Which of P, Q, G, T1 and T2 are needed: 10 electrons in 7 orbitals of hydrogen thioperoxide with its H3–O–S–H4 dihedral at 0°

Hydrogen thioperoxide (H₂OS, SMILES OS), turned about its O–S bond so that the dihedral H3–O–S–H4 is 0° (from 103°). Bond lengths in Å: O–S 1.66; O–H3 0.96. We keep 10 electrons in 7 atom-centred combinations of RHF/6-31G* orbitals, and freeze the other 16. They are 1 = sp(O→H3), 2 = s(H3), 3 = sp(O→S), 4 = sp(S→O), 5 = sp(S), 6 = p(O), 7 = p(S).

H = Σ h_pq E_pq + ½ Σ (pq|rs)(E_pq E_rs − δ_qr E_ps), where E_pq = a_p†a_q + b_p†b_q, and a and b annihilate up and down electrons. Our bounds are for this finite model, defined by these rounded integrals, with h_pq = h_qp, (pq|rs) = (qp|rs) = (rs|pq) and all others zero. Repulsion integrals under 5 were replaced by their mean field. All energies are in millihartree.
h11 = −5321, h22 = −3390, h33 = −5343, h44 = −3979, h55 = −3814, h66 = −4805, h77 = −3498, h12 = −433, h13 = −241, h14 = −85, h15 = 23, h23 = −164, h24 = −53, h25 = 14, h34 = −439, h35 = 34, h45 = −391, h67 = −103
(11|11) = 1061, (11|22) = 551, (11|33) = 795, (11|44) = 349, (11|55) = 249, (11|66) = 778, (11|77) = 268, (22|22) = 788, (22|33) = 414, (22|44) = 255, (22|55) = 196, (22|66) = 427, (22|77) = 217, (33|33) = 952, (33|44) = 441, (33|55) = 303, (33|66) = 740, (33|77) = 317, (44|44) = 555, (44|55) = 468, (44|66) = 356, (44|77) = 446, (55|55) = 581, (55|66) = 260, (55|77) = 466, (66|66) = 771, (66|77) = 278, (77|77) = 476
(12|12) = 19, (13|13) = 72, (16|16) = 78, (23|23) = 6, (26|26) = 7, (34|34) = 21, (35|35) = 5, (36|36) = 63, (45|45) = 68, (46|46) = 6, (47|47) = 34, (57|57) = 89
(11|13) = 17, (11|14) = 26, (11|15) = 13, (11|23) = 15, (11|25) = −12, (11|35) = −33, (11|45) = 47, (22|12) = 41, (22|13) = 11, (22|14) = 14, (22|23) = −12, (22|24) = −6, (22|25) = −17, (22|34) = 8, (22|35) = −13, (22|45) = 23, (33|12) = −22, (33|13) = 32, (33|14) = 13, (33|23) = 30, (33|25) = −9, (33|34) = 22, (33|35) = −33, (33|45) = 65, (33|67) = 7, (44|13) = 16, (44|14) = −6, (44|15) = −6, (44|23) = 15, (44|24) = −9, (44|34) = 37, (44|45) = 49, (44|67) = 10, (55|13) = 6, (55|14) = −11, (55|23) = 11, (55|24) = −11, (55|25) = 8, (55|35) = 8, (55|45) = −11, (66|12) = −14, (66|14) = 16, (66|15) = 6, (66|23) = 19, (66|25) = −9, (66|34) = 5, (66|35) = −28, (66|45) = 51, (77|13) = 11, (77|14) = −5, (77|23) = 10, (77|24) = −7, (77|34) = 11, (77|45) = 14
(12|13) = 7, (13|15) = −5, (13|34) = 10, (16|26) = 5, (16|36) = 28, (16|46) = 5, (16|47) = 5, (25|45) = −5, (26|36) = 5, (34|45) = 19, (34|67) = 5, (35|45) = −12, (36|46) = 5, (36|47) = 11, (36|57) = 8, (45|67) = 8, (46|47) = 8, (46|57) = 11, (47|57) = 19

We want the energy E of the lowest singlet to within 0.2. In which order should the standard conditions be added, and which make others redundant? The variational 2-RDM (two-electron reduced density matrix) lower bound, or bootstrap, is a semidefinite program. Its unknowns are the one- and two-body moments (expectation values), and it minimizes ⟨H⟩ under conditions that the true state meets. The moments that it finds, the minimizer, need not be those of any state. They can be taken real, and averaged over spin rotations and the changes of orbitals' signs that leave H unchanged. They obey the sum rules ⟨N⟩ = 10, ⟨E_pq N⟩ = 10⟨E_pq⟩ and ⟨S²⟩ = 0, with ⟨b_p†a_q S₊⟩ = 0 since S₊ = Σ a_p†b_p annihilates a singlet. The usual conditions are ⟨O†O⟩ ≥ 0 for every O that removes two electrons (the P condition), adds two (Q) or moves one (G), and each splits into a singlet and a triplet block by the spin of O. We start with P alone. We leave aside doublet T2, which is by far the largest block. At each step we try several further conditions, and keep the cheapest that meets the target, or else the cheapest that gains at least two thirds as much as the best.

For orbital 1, say, α1 = a1†a1, β1 = b1†b1, α1′ = 1 − α1, n1 = E11, m1 = 2 − n1, q1 = n1 − 1, S1 is its spin, and z1 and s1 project on zero and single occupation. A configuration lists the number of electrons in each orbital. The upper bound comes from a trial state, here the lowest singlet eigenvector, at −26067.346. Its main configurations, with their weights rounded down, are 1111222 26.4%, 2011222 22.5%, 1120222 21.0%, 2020222 13.8%, 2002222 3.8%, 0220222 3.6%. Numbers are computed in floating point unless they are called proved. Proved bounds are rounded outwards. Unproved energies and gains can be off by 1 in their last digit, as we round them so that they add up. Working uses the printed numbers, an expectation value given without working uses the unrounded moments, and a 0 may be a small number rounded.

Step 1. P alone gives −35678.919, which leaves a gap of 9611.573. We show a few of the moments, rounded, in units of 10⁻³. We mostly pick ones that differ a lot from the trial state's, or that a test below depends on.
moment | meaning | trial state | minimizer
s1 | sp(O→H3) singly occupied | 514 | 3979
z5 | sp(S) empty | 2 | −3947
m5m7 | holes in sp(S) times holes in p(S) | 0 | −5906
q1m5 | excess electrons in sp(O→H3) times holes in sp(S) | 5 | −24845
S1·S5 | spin correlation of sp(O→H3) and sp(S) | −1 | −2978
E31 | an electron from sp(O→H3) to sp(O→S) | 36 | 1535
E35 | an electron from sp(S) to sp(O→S) | 0 | 358
Against the trial state, the minimizer changes the terms of H that move no electrons by −8946.24. Among the others, it saves most on moving an electron from sp(O→H3) to sp(O→S) (−559.90), then an electron from sp(S) to sp(O→S) (−178.67), then an electron from sp(O→H3) to sp(S→O) (−169.48).

To find the numbered tests, we scan thousands of simple inequalities at the minimizer, and pick a few that it breaks, favouring short ones with a large estimated gain.

(1) X = −m5 − m7, the electrons in sp(S) and p(S) less 4, takes integer values, so X² ≥ X.
⟨X⟩ = ⟨−m5 − m7⟩ = −(−2950) − 1997 = 953
⟨X²⟩ = ⟨m5 + m7 + 2 z5 + 2 z7 + 2 m5m7⟩ = −2950 + 1997 + 2(−3947) + 2(997) + 2(−5906) = −18665
⟨½X(X − 1)⟩ = ½(−18665) − ½(953) = −9809, which is impossible. The trial state gives 13.7.

(2) This tests a diagonal element of Q on sp(S), with u = a5†b5†.
⟨u†u⟩ = ⟨α5′β5′⟩ = ⟨z5⟩ = −3947, which is impossible. The trial state gives 1.5.

Erdahl's T1 condition is ⟨O†O + OO†⟩ ≥ 0 for any sum O of products of three annihilators. The three-body terms cancel. T2 is like T1, but for products of a creator followed by two annihilators. Doublet or quartet limits O to that spin.
A condition's cost is its number of Lagrange multipliers: one for an equation or inequality, and r(r + 1)/2 for each spin block with r rows, which makes 3724 for P, Q and G. Its least eigenvalue is that of its matrix at the current minimizer, in the moments' units, with a row for each distinct product of operators. Its gain is the rise in the bound when we add it and solve again.
condition | cost | least eigenvalue | gain
singlet Q | 406 | −3984 | 6965.268
triplet Q | 231 | −1499 | 6405.698
singlet G | 1225 | −19934 | 9570.165
triplet G | 1225 | −9967 | 8280.221
doublet T1 | 6328 | −3990 | 7661.342
quartet T1 | 630 | −1500 | 5041.790
quartet T2 | 10878 | −9967 | 9587.125
We keep triplet Q, and the gap falls to 3205.875.

Step 2.
moment | meaning | trial state | minimizer
s1 | sp(O→H3) singly occupied | 514 | 1528
z5 | sp(S) empty | 2 | −984
S3·S5 | spin correlation of sp(O→S) and sp(S) | −1 | −1237
S6·S7 | spin correlation of p(O) and p(S) | 0 | −1851
E31 | an electron from sp(O→H3) to sp(O→S) | 36 | 73

(3) An odd number of electrons in sp(S→O) and p(S) leaves a net spin. With Y = q4 − 2 m5 − m7 and T = S4 − S7, Y + 2Tz is odd, so its square is at least 1, and averaging over rotations gives 3Y² + 4T² ≥ 3.
⟨Y²⟩ = ⟨1 + 4 m5 + m7 − s4 + 8 z5 + 2 z7 − 4 q4m5 − 2 q4m7 + 4 m5m7⟩ = 1000 + 4(6) + 63 − 927 + 8(−984) + 2(−932) − 4(308) − 2(442) + 4(−965) = −15552
⟨T²⟩ = ⟨¾ s4 + ¾ s7 − 2 S4·S7⟩ = ¾(927) + ¾(1926) − 2(284) ≈ 1572
⟨3Y² + 4T² − 3⟩ = 3(−15552) + 4(1572) − 3000 = −43368, which is impossible. The trial state gives 124.

(4) This tests a diagonal element of T1 on sp(O→H3) and s(H3), with u = a1b1a2, writing (u,v) for ⟨u†v + vu†⟩.
(u,u) = ⟨α1β1α2 + α1′β1′α2′⟩ = ⟨½ − ½ s1 + ½ q1q2⟩ = 500 − ½(1528) + ½(−979) = −753.5, which is impossible. The trial state gives 3.3.

condition | cost | least eigenvalue | gain
singlet Q | 406 | −999 | 3149.261
singlet G | 1225 | −2849 | 3181.603
triplet G | 1225 | −1918 | 2777.474
doublet T1 | 6328 | −989 | 2727.810
quartet T1 | 630 | 0 | 0.000
quartet T2 | 10878 | −2146 | 3189.612
The last addition has cut the gain of quartet T1 from 5041.790 to 0.000. We keep singlet Q, and the gap falls to 56.614.

Step 3.
moment | meaning | trial state | minimizer
q1q3 | excess electrons in sp(O→H3) times excess electrons in sp(O→S) | 68 | −168
q1q4 | excess electrons in sp(O→H3) times excess electrons in sp(S→O) | −68 | 158
q2q3 | excess electrons in s(H3) times excess electrons in sp(O→S) | −68 | 162
q2q4 | excess electrons in s(H3) times excess electrons in sp(S→O) | 66 | −158
E45 | an electron from sp(S) to sp(S→O) | 16 | 39

(5) This tests the amplitude for moving an electron from sp(O→H3) to s(H3) with the T2 operators u = b1†a2a4, v = b1†a1a4 and w = b2†a1a4.
(u,u) = ⟨β1′α2α4 + β1α2′α4′⟩ = ⟨¼ − ¼ q1q2 − ¼ q1q4 + ¼ q2q4 + ⅓ S1·S2 + ⅓ S1·S4 + ⅓ S2·S4⟩ = 123
(v,v) = ⟨α1β1′α4 + α1′β1α4′⟩ = ⟨½ s1 + ⅔ S1·S4⟩ = 299
(w,w) = ⟨α1β2′α4 + α1′β2α4′⟩ = ⟨¼ − ¼ q1q2 + ¼ q1q4 − ¼ q2q4 + ⅓ S1·S2 + ⅓ S1·S4 + ⅓ S2·S4⟩ = 281
(u,v) = ⟨−a2†a1β1 + a2†a1α4⟩ = ⟨−⅓ E21 + ½ E21m1 + ⅙ E21q4 − ⅙ E41E24⟩ = −194
(u,w) = ⟨−a2†b2†b1a1⟩ = ⟨−½ E21²⟩ = −134
(v,w) = ⟨b2†b1 − b2†b1α1 − b2†b1α4⟩ = ⟨−⅓ E21 + ½ E21m1 − ⅓ E21q4 − ⅙ E41E24⟩ = −9
For O = 6u + 4v + 3w, (O,O) = 36(123) + 16(299) + 9(281) + 48(−194) + 36(−134) + 24(−9) = −2611, which is impossible. The trial state gives 1291.

(6) This tests the amplitude for moving an electron from sp(O→H3) to s(H3) with the T1 operators u = a1b1a3, v = a1b2a3 and w = a2b2a4.
(u,u) = ⟨α1β1α3 + α1′β1′α3′⟩ = ⟨½ − ½ s1 + ½ q1q3⟩ = 121
(v,v) = ⟨α1β2α3 + α1′β2′α3′⟩ = ⟨¼ + ¼ q1q2 + ¼ q1q3 + ¼ q2q3 − ⅓ S1·S2 + ⅓ S1·S3 − ⅓ S2·S3⟩ = 294
(w,w) = ⟨α2β2α4 + α2′β2′α4′⟩ = ⟨½ − ½ s2 + ½ q2q4⟩ = 124
(u,v) = ⟨−b2†b1 + b2†b1α1 + b2†b1α3⟩ = ⟨⅓ E21 − ½ E21m1 + ⅓ E21q3 + ⅙ E31E23⟩ = 192
(u,w) = 0
(v,w) = ⟨a2†a4†a3a1⟩ = ⟨⅙ E21E43 − ⅙ E41E23⟩ = 143
For O = u − v + w, (O,O) = 121 + 294 + 124 − 2(192) + 2(0) − 2(143) = −131, which is impossible. The trial state gives 77.

condition | cost | least eigenvalue | gain
singlet G | 1225 | −169 | 53.448
triplet G | 1225 | −5.7 | 1.415
doublet T1 | 6328 | −70 | 42.187
quartet T1 | 630 | 0 | 0.000
quartet T2 | 10878 | −70 | 50.188
We keep singlet G, and the gap falls to 3.166.

Step 4. The unit is now 10⁻⁴.
moment | meaning | trial state | minimizer
S1·S2 | spin correlation of sp(O→H3) and s(H3) | −3839 | −3911
S1·S3 | spin correlation of sp(O→H3) and sp(O→S) | 69 | 239
S2·S4 | spin correlation of s(H3) and sp(S→O) | 63 | 225
E42 | an electron from s(H3) to sp(S→O) | −322 | −296
E42E13 | electrons from s(H3) to sp(S→O) and from sp(O→S) to sp(O→H3) | −4430 | −4135
Against the trial state, the minimizer changes the terms of H that move no electrons by −3.58. Among the others, it saves most on moving an electron from s(H3) to sp(S→O) (−0.44), then a pair from sp(S) to sp(S→O) (−0.23), then a pair from p(O) to sp(O→H3) (−0.20).

(7) This tests the amplitude for moving an electron from sp(S) to s(H3) with the T2 operators u = b1†a1a2, v = b1†a1a5 and w = b3†a2a3.
(u,u) = ⟨α1β1′α2 + α1′β1α2′⟩ = ⟨½ s1 + ⅔ S1·S2⟩ = ½(5207) + ⅔(−3911) ≈ −3.8, which is already impossible
(v,v) = ⟨α1β1′α5 + α1′β1α5′⟩ = ⟨½ s1 + ⅔ S1·S5⟩ = ½(5207) + ⅔(−9) = 2597.5
(w,w) = ⟨α2α3β3′ + α2′α3′β3⟩ = ⟨½ s3 + ⅔ S2·S3⟩ = ½(5347) + ⅔(−228) = 2521.5
(u,v) = ⟨a2†a5α1 − a2†a5β1⟩ = ⟨−⅙ E25 − ⅙ E25q1 − ⅓ E15E21⟩ = −⅙(856) − ⅙(575) − ⅓(−1147) ≈ 144
(u,w) = ⟨a1†b3†b1a3⟩ = ⟨−⅔ S1·S3⟩ = −⅔(239) ≈ −159
(v,w) = 0
For O = 16u − v + w, (O,O) = 256(−3.8) + 2597.5 + 2521.5 − 32(144) + 32(−159) − 2(0) ≈ −5550, which is impossible. The trial state gives 2195.

(8) This tests the amplitude for moving an electron from sp(O→H3) to s(H3) with the G operators u = b1†a2, v = b2†a2 and w = b3†a4.
⟨u†u⟩ = ⟨β1′α2⟩ = ⟨¼ − ¼ q1 + ¼ q2 − ¼ q1q2 + ⅓ S1·S2⟩ = 722
⟨v†v⟩ = ⟨α2β2′⟩ = ⟨½ s2⟩ = 2626
⟨w†w⟩ = ⟨β3′α4⟩ = ⟨¼ − ¼ q3 + ¼ q4 − ¼ q3q4 + ⅓ S3·S4⟩ = 759
⟨u†v⟩ = ⟨−b2†b1α2⟩ = ⟨−½ E21n2⟩ = −1381
⟨u†w⟩ = ⟨−a4†b1†b3a2⟩ = ⟨−⅙ E12E43 − ⅓ E42E13⟩ = −150
⟨v†w⟩ = ⟨−a4†b2†b3a2⟩ = ⟨−⅙ E43 − ⅙ E43q2 − ⅓ E23E42⟩ = 55
For O = 15u + 8v + 2w, ⟨O†O⟩ = 225(722) + 64(2626) + 4(759) + 240(−1381) + 60(−150) + 32(55) = −5130, which is impossible. The trial state gives 3699.

condition | cost | least eigenvalue | gain
triplet G | 1225 | −67 | 1.908
doublet T1 | 6328 | −59 | 2.014
quartet T1 | 630 | 0.24 | 0.000
quartet T2 | 10878 | −68 | 2.934
The last addition has raised the gain of triplet G from 1.415 to 1.908. We keep doublet T1, and the gap falls to 1.152.

Step 5.
moment | meaning | trial state | minimizer
z6 | p(O) empty | 6 | 9
S1·S3 | spin correlation of sp(O→H3) and sp(O→S) | 69 | 131
S2·S4 | spin correlation of s(H3) and sp(S→O) | 63 | 124
S6·S7 | spin correlation of p(O) and p(S) | −1 | −10
E16² | a pair from p(O) to sp(O→H3) | −77 | −118

(9) This tests a diagonal element of T2 on p(O) and p(S), with u = b6†a6a7.
(u,u) = ⟨α6β6′α7 + α6′β6α7′⟩ = ⟨½ m6 − z6 + ⅔ S6·S7⟩ = ½(26) − 9 + ⅔(−10) ≈ −2.7, which is impossible. The trial state gives 0.1.

condition | cost | least eigenvalue | gain
triplet G | 1225 | −13 | 0.380
quartet T1 | 630 | 1.0 | 0.000
quartet T2 | 10878 | −13 | 0.967
We keep quartet T2, and the gap falls to 0.185.

That meets the target. Have later blocks made earlier ones redundant? We try without each, as long as one of P, Q and G stays whole to keep the moments bounded.
without | cost saved | gap
singlet P | 406 | 0.185
triplet P | 231 | 0.185
triplet Q | 231 | 0.285
singlet Q | 406 | 0.878
singlet G | 1225 | 6.347
doublet T1 | 6328 | 0.232
quartet T2 | 10878 | 1.152
We drop singlet P, the most costly that the target can spare.

without | cost saved | gap
triplet P | 231 | 0.185
singlet G | 1225 | 6.440
doublet T1 | 6328 | 0.346
quartet T2 | 10878 | 1.152
We drop triplet P.

without | cost saved | gap
singlet G | 1225 | 6.440
doublet T1 | 6328 | 0.346
quartet T2 | 10878 | 1.152
The target needs each of these.

T2′ extends T2 by letting each of its two squares add its own single annihilators, on any of the same orbitals, to O.
We are left with triplet Q, singlet Q, singlet G, doublet T1 and quartet T2, which cost 19068 and leave 0.185. For comparison, P, Q and G leave 1.258, and all nine blocks leave 0.185. Adding all of T2′ to those, at a cost of 74781, would leave 0.011.

For the conditions that we kept, the Lagrange multipliers write H as a constant plus terms with nonnegative expectation values (a sum-of-squares certificate, too long to print). Rounding them and the trial state, checking in exact arithmetic and rounding the result outwards proves −26067.532 ≤ E ≤ −26067.345.
Evaluating the certificate in the trial state shows where the remaining gap is, rounded so as to add up: 0.005 in triplet Q, 0.017 in singlet Q, 0.112 in singlet G, 0.007 in doublet T1 and 0.044 in quartet T2.